The ground-state spin of Fe₉ as a 9-site fragment of the face-centred cubic lattice

All 9 sites are Fe³⁺ (s = 5/2). H = Σ J Sᵢ·Sⱼ over 16 bonds (model values, cm⁻¹):
J = 60 on 1–3, 1–5, 3–5, 5–6, 5–7
J = 40 on 2–5, 4–5, 6–8, 7–8
J = 10 on 1–6, 2–4, 3–7, 5–9, 6–7, 6–9, 7–9
Without diagonalizing, which total spin from 1/2 to 45/2 has the least energy E(S)? M is the total Sᶻ.

Bounds are rounded outwards (lower ones down, upper ones up) unless marked “about”. Differences and the percentage come from the printed bounds.

Lieb–Mattis fails on the loop 1–3–5–1, with its 3 antiferromagnetic bonds. A best collinear state turns 2, 3, 4, 6, 7 down and frustrates 1–5, 2–4, 3–7, 5–9, 6–7, for an energy −3312.5 + 2×625 = −2062.5 and |M| = 5/2.

S(A) sums the spins on the sites A, and a ⊗ b → c gives the sizes of two spins and of their sum. In a coupled state Sᵢ acts as gᵢS(A) (projection theorem), with g = 1 at first. Joining A to B adds the energy K times the product S(A)·S(B), where K = Σ J gᵢgⱼ over the bonds between them:
  Align S(2,4,6,7) to 10: g = 1/4, inner bonds 2×10×6.25 = 125.
  Align S(5,9) to 5: g = 1/2, inner bonds 10×6.25 = 62.5.
  S(2,4,6,7) with S₈, 10 ⊗ 5/2 → 15/2: product (63.75 − 110 − 8.75)/2 = −27.5, K = 2×40×(1/4) = 20, energy −550; g scales by (110 − 27.5)/63.75 = 22/17 and −5/17.
  S₁ with S₃, 5/2 ⊗ 5/2 → 2: product (6 − 8.75 − 8.75)/2 = −5.75, K = 60, energy −345; g scales by 1/2 and 1/2.
  S(1,3) with S(2,4,6,7,8), 2 ⊗ 15/2 → 19/2: product (99.75 − 6 − 63.75)/2 = 15, K = 2×10×(11/34)×(1/2) = 55/17, energy 825/17; g scales by (6 + 15)/99.75 = 4/19 and 15/19.
  S(1,2,3,4,6,7,8) with S(5,9), 19/2 ⊗ 5 → 9/2: product (24.75 − 99.75 − 30)/2 = −52.5, K = 2×60×(2/19)×(1/2) + 2×40×(165/646)×(1/2) + 2×60×(165/646)×(1/2) + 2×10×(165/646)×(1/2) = 585/17, energy −61425/34.
So min E ≤ 125 + 62.5 − 550 − 345 + 825/17 − 61425/34 = −41915/17, with S = 9/2. A matrix-product state certifies E(9/2) ≤ −2498.8. Any sector with a lower bound above that is out.

Split H − 159.375M into solvable pieces, whose minima add up to a lower bound. M′ is a piece's own M:
  10 S₁·S₃ − 40M′ is least at 5/2 ⊗ 5/2 → 3: 10×(−2.75) − 40×3 = −147.5
  10 S₂·S₄ − 159.375M′ is least at 5/2 ⊗ 5/2 → 5: 10×6.25 − 159.375×5 = −734.375
  13.75 S₆·S₈ − 27.5M′ is least at 5/2 ⊗ 5/2 → 1: 13.75×(−7.75) − 27.5×1 = −134.0625; likewise S₇·S₈
  5 S₅·S(6,7) is least at 5/2 ⊗ 5 → 5/2: 5×(−15) = −75
  40 S₅·S(2,4,6,7) is least at 5/2 ⊗ 10 → 15/2: 40×(−27.5) = −1100
  11.25 S₈·S(6,7) − 39.375M′ is least at 5/2 ⊗ 5 → 5/2: 11.25×(−15) − 39.375×(5/2) = −267.1875
  25 S(1,3,5)² − 104.375M′ is least at spin 3/2: 25×3.75 − 104.375×(3/2) = −62.8125
  5 S(1,5,6)² − 15M′ is least at spin 1/2: 5×0.75 − 15×(1/2) = −3.75; likewise S(3,5,7)²
  2.5 S(5,6,9)² − 12.5M′ is least at spin 3/2: 2.5×3.75 − 12.5×(3/2) = −9.375; likewise S(5,7,9)²
  5 S(6,7,8)² − 35M′ is least at spin 5/2: 5×8.75 − 35×(5/2) = −43.75
  5 S(6,7)·S(8,9) − 30M′ is least at 5 ⊗ 5 → 5: 5×(−15) − 30×5 = −225
Bonds in several pieces get their full J: 50 + 10 = 60 on 1–3, 1–5; 40 + 10 + 2×5 = 60 on 5–6; 2×5 = 10 on 5–9, 6–9; 13.75 + 11.25 + 10 + 5 = 40 on 6–8 (and bonds equivalent by symmetry). The pieces' fields total 104.375 + 40 + 15 = 159.375 on 1, 3; 159.375 on 2, 4; 104.375 + 2×15 + 2×12.5 = 159.375 on 5; 39.375 + 35 + 30 + 27.5 + 15 + 12.5 = 159.375 on 6, 7; 39.375 + 35 + 30 + 2×27.5 = 159.375 on 8; 30 + 2×12.5 = 55 on 9. The field missing on single spins costs at most 104.375×(5/2) = 260.9375. Subtract the squares' s(s+1) terms, 1181.25. The sum is −147.5 − 734.375 − 2×134.0625 − 75 − 1100 − 267.1875 − 62.8125 − 2×3.75 − 2×9.375 − 43.75 − 225 − 260.9375 − 1181.25 = −4392.1875, so at M = S, E(S) ≥ −4392.1875 + 159.375S. That reaches −2498.8 at S ≈ 11.88, and excludes S ≥ 25/2.

A moment bound minimizes ⟨H⟩ requiring only ⟨O†O⟩ ≥ 0 for spin polynomials O of a given degree (at degree 3, scalars and vectors on connected sites), and that S² acts as S(S+1) in the moments used. Optimality adds two facts about a sector's lowest state: ⟨[H, Sᵢ·Sⱼ×Sₖ]⟩ = 0, and ⟨[O, [H, O]]⟩ ≥ 0 for O = Σ c Sᵢ·Sⱼ. Certified bounds on E(S) (costs are for S = 9/2), with a dash where one wasn't run:
S | multiplets | degree 1 (19 moments, <0.1 s) ≥ | degree 2 (282, 0.1 s) ≥ | + optimality (282, 0.2 s) ≥ | + degree 3 (1519, 2 s) ≥ | trial ≤
1/2 | 26,775 | −2789.3 | −2344.0 | – | – | –
3/2 | 50,904 | −2879.7 | −2403.0 | – | – | –
5/2 | 70,146 | −2956.8 | −2454.4 | – | – | –
7/2 | 83,000 | −3024.4 | −2497.3 | −2496.8 | −2494.8 | −2494.7
9/2 | 88,900 | −3073.7 | −2503.2 | −2502.8 | −2499.7 | −2498.8
11/2 | 88,200 | −3071.3 | −2489.8 | −2489.4 | −2486.6 | −2485.4
13/2 | 82,005 | −3054.7 | −2472.6 | – | – | –
15/2 | 71,904 | −3034.1 | −2450.5 | – | – | –
17/2 | 59,661 | −3008.7 | −2422.4 | – | – | –
19/2 | 46,920 | −2977.6 | −2386.4 | – | – | –
21/2 | 34,980 | −2939.4 | −2327.2 | – | – | –
23/2 | 24,696 | −2891.5 | −2215.5 | – | – | –
The spins not listed are already excluded.

Degree 1 removes none; degree 2 removes S = 1/2 to 7/2 and 11/2 to 23/2. E(9/2) is enclosed to 0.9 cm⁻¹ (0.036% of 2498.8). So the ground state has S = 9/2, and not the collinear 5/2. The lowest level of another spin lies between −2494.8 + 2498.8 = 4 and −2494.7 + 2499.7 = 5 cm⁻¹ higher. In H − hM, no higher spin crosses before h = −2486.6 + 2498.8 = 12.2 cm⁻¹, about 13 T at g = 2 (0.9337 cm⁻¹ per tesla).

Uncertified mean ⟨Sᶻᵢ⟩ at M = S = 9/2 in the last relaxation (trial state in brackets): 0.84 (0.91) on {1,3}, 2.28 (2.30) on {2,4}, −1.99 (−2.02) on {5}, 1.97 (2.01) on {6,7}, −1.87 (−1.91) on {8}, −1.81 (−2.02) on {9}. Over all sites they add up to M, apart from rounding.